Ground-state phase diagram of the Ising model on the square lattice

The infinite square lattice consists of the integer points (x, y), with metric R² = x² + y². Each site has a spin σ = ±1, and H = Σ J σᵢσⱼ, counting each pair once, with couplings labelled by symmetry class.

class | R² | example | pairs per site
1 | 1 | (0,0) to (1,0) | 2
3 | 4 | (0,0) to (2,0) | 2
5 | 8 | (0,0) to (2,2) | 2

Bound the ground-state energy per site, E₀, for all real J₁, J₃ and J₅.

With spatial averages C = ⟨σᵢσⱼ⟩, the energy per site is E = 2J₁C₁ + 2J₃C₃ + 2J₅C₅. An inequality that holds in every state of a small cluster can be averaged over all the cluster's symmetry images. That makes it a linear constraint on these moments in any configuration, periodic or not. Below, a, b, c, … are the values on a cluster's sites, in order, and brackets give the classes of their pairs.

On the straight row a (0,0), b (1,0), c (2,0) [ab, bc in class 1; ac in 3], ⟨(a−b+c)²⟩ = 3 − 4C₁ + 2C₃ ≥ 1, as the sum is odd, so L₁ = 1 − 2C₁ + C₃ ≥ 0.
On the right triangle a (0,0), b (2,0), c (0,2) [ab, ac in 3; bc in 5], (b+c−a)² ≥ 1 gives L₂ = 1 − 2C₃ + C₅ ≥ 0.
On the sites of L₂, (a+b+c)² ≥ 1 gives L₃ = 1 + 2C₃ + C₅ ≥ 0.
On the sites of L₁, (a+b+c)² ≥ 1 gives L₄ = 1 + 2C₁ + C₃ ≥ 0.

These, with the obvious 1 − C₅ ≥ 0, enclose a polytope with 5 vertices. As E is linear, its least value at a vertex bounds E₀ from below.

vertex | k with Lₖ = 0 | C₁ | C₃ | C₅ | E
I | 1, 2 | 1 | 1 | 1 | 2J₁ + 2J₃ + 2J₅
II | 2, 4 | −1 | 1 | 1 | 2J₃ + 2J₅ − 2J₁
III | 1, 2, 3 | 1/2 | 0 | −1 | J₁ − 2J₅
IV | 1, 3, 4 | 0 | −1 | 1 | 2J₅ − 2J₃
V | 2, 3, 4 | −1/2 | 0 | −1 | −J₁ − 2J₅

Periodic structures realize these:
I: σ = +1 everywhere.
II: σ = −1 only where x + y ≡ 0 mod 2 (2-site √2×√2 cell).
III: σ = −1 only where y ≡ 0, 1 mod 4 (4-site cell).
IV: σ = −1 only where x − y ≡ 0, 1 mod 4 (4-site cell).
V: σ = −1 only where 2x + y ≡ 0, 1 mod 4 (4-site cell).

As all 5 are realized, the bound is always exact. A realized vertex is a ground state wherever no adjacent vertex (in brackets) is lower:
I: J₁ ≤ 0 (II), J₁ + 2J₃ + 4J₅ ≤ 0 (III), J₁ + 2J₃ ≤ 0 (IV).
II: J₁ ≥ 0 (I), J₁ ≥ 2J₃ (IV), J₁ ≥ 2J₃ + 4J₅ (V).
III: J₁ + 2J₃ + 4J₅ ≥ 0 (I), 4J₅ ≥ J₁ + 2J₃ (IV), J₁ ≤ 0 (V).
IV: J₁ + 2J₃ ≥ 0 (I), 2J₃ ≥ J₁ (II), J₁ + 2J₃ ≥ 4J₅ (III), 2J₃ ≥ J₁ + 4J₅ (V).
V: 2J₃ + 4J₅ ≥ J₁ (II), J₁ ≥ 0 (III), J₁ + 4J₅ ≥ 2J₃ (IV).

The last table starts from the box in which each moment has its own range, and admits the Lₖ by cluster size. It counts the region's vertices and those that a structure realizes. The searches whose results were kept took 0.4 s.

inequalities | vertices | realized | relative volume
none | 8 | 2 | 4.00
up to 3 sites | 5 | 5 | 1.00